Closed-walk bounds for the Γ-matrix Kitaev model on a 1/4-depleted triangular lattice, K = (1, 1, 1)

Spins 3/2, each with five anticommuting Hermitian matrices Γ that square to 1, sit on an infinite triangular lattice with 1/4 of its sites removed. Its 2D cell has three sites (A1, A2, B), and B(1,0) is B shifted by (1,0) cells. Each cell's six bonds form three symmetry classes:
class 1, K₁ = 1: A1–B, A1–B(1,0), A2–B, A2–B(1,0) (making one-dimensional strands)
class 2, K₂ = 1: A1–A2(0,−1) (making dimers)
class 3, K₃ = 1: A1–A2 (making dimers)
A site uses a different Γ for each of its bonds in H = Σ K ΓᵢΓⱼ. Bound the ground-state energy per site, e, without assuming a flux sector.

Bounds are rounded outwards (lower ones down, upper ones up), and any percentage after “over” down. Gaps come from the printed bounds.

Kitaev's mapping turns H into free Majorana fermions with conserved bond signs uᵢⱼ = −uⱼᵢ = ±1. For the best signs, e = −⟨|ε|⟩/2, averaged over the eigenvalues ε of Mᵢⱼ = iKuᵢⱼ. Row sums show |ε| ≤ 4. The moments μₙ = ⟨εⁿ⟩ count closed walks, and odd loops cancel against their reverses. Let w₁, w₂ be the mean product of iu around these loops, from −1 (π flux) to 1:
w₁: A1–B–A2–B(1,0), one square a cell
w₂: A1–A2(0,−1)–B(1,−1)–A2(1,−1)–A1(1,0)–B(1,0), one hexagon a cell
With ΣK² = 4 at A1 and 4 at B,
  μ₂ = 4
  μ₄ = 28 + (8/3)w₁
  μ₆ = 228 + 44w₁ + 4w₂
  μ₈ = 5996/3 + 576w₁ + 96w₂ + 64v
where −1 ≤ v ≤ 1 averages the eleven further loops a cell that 8 steps can trace.

Cauchy–Schwarz gives e ≥ −√μ₂/2 ≥ −1.0000. An even polynomial that touches t = |ε| from above at 3/2 and 3 uses more:
  8019 + 6075t² − 432t⁴ + 16t⁶ − 13122t = (2t − 3)²(t − 3)²(99 + 36t + 4t²) ≥ 0.
Averaging gives 13122⟨|ε|⟩ ≤ 23871 − 448w₁ + 64w₂, which is at most 24383, at w₁ = −1 and w₂ = 1. So e ≥ −24383/26244 > −0.9291.

For a trial sector, take u = 1 along each bond as listed, but −1 on A2–B and A1(0,1)–B(0,1), repeated by (1,0) and (0,2). Then w₁ = −1 and w₂ = 1, and this sector has μ₄ = 76/3 and μ₆ = 188. Hölder's inequality gives e ≤ −√(μ₂³/μ₄)/2 ≤ −0.7947, and polynomials under |ε| of degree 8, 12 and 60 give −0.8874, −0.9071 and −0.9158. An uncertified band sum is −0.9158.

Any even polynomial above |ε| on [0, 4] bounds e from below once every loop is given its worst flux. A linear program picks one of each degree, and Sturm's theorem checks it. An entry keeps the bound of an earlier polynomial, of the same or a lower degree, where that is higher. The last two columns describe the uncertified optimum, and like the gap they use the loop relations.
degree | loop types | e ≥ | with loop relations | relative gap to −0.9158 | touches at t | w₁, w₂
2 | 0 | −1.0000 | −1.0000 | 9.2% | 2.0 | –
4 | 1 | −0.9647 | −0.9647 | 5.3% | 1.8, 4.0 | −1
6 | 2 | −0.9250 | −0.9250 | 1.0% | 1.2, 2.8 | −1, 1
8 | 7 | −0.9245 | −0.9232 | 0.81% | 1.2, 2.7, 4.0 | −1, 1
10 | 19 | −0.9208 | −0.9167 | 0.098% | 0.9, 1.9, 2.9 | −0.98, 1
12 | 67 | −0.9208 | −0.9164 | 0.066% | 0.9, 1.8, 2.9, 4.0 | −1, 1
14 | 251 | −0.9208 | −0.9160 | 0.022% | 0.9, 1.7, 2.6, 2.9 | −1, 1
The 10510 loop relations at degree 14 are among the linear inequalities that follow when two loops' signs fix that of a third.

The best lower bound is the table's entry for degree 14 with loop relations, from a separate polynomial that isn't printed. So −0.9160 ≤ e ≤ −0.9158. At degree 14 with the loop relations, w₁ ≥ −0.98 would force e ≥ −0.9156, so over 99% of those squares have π flux; and w₂ ≤ 0.95 would force e ≥ −0.9156, so over 97% of those hexagons have zero flux.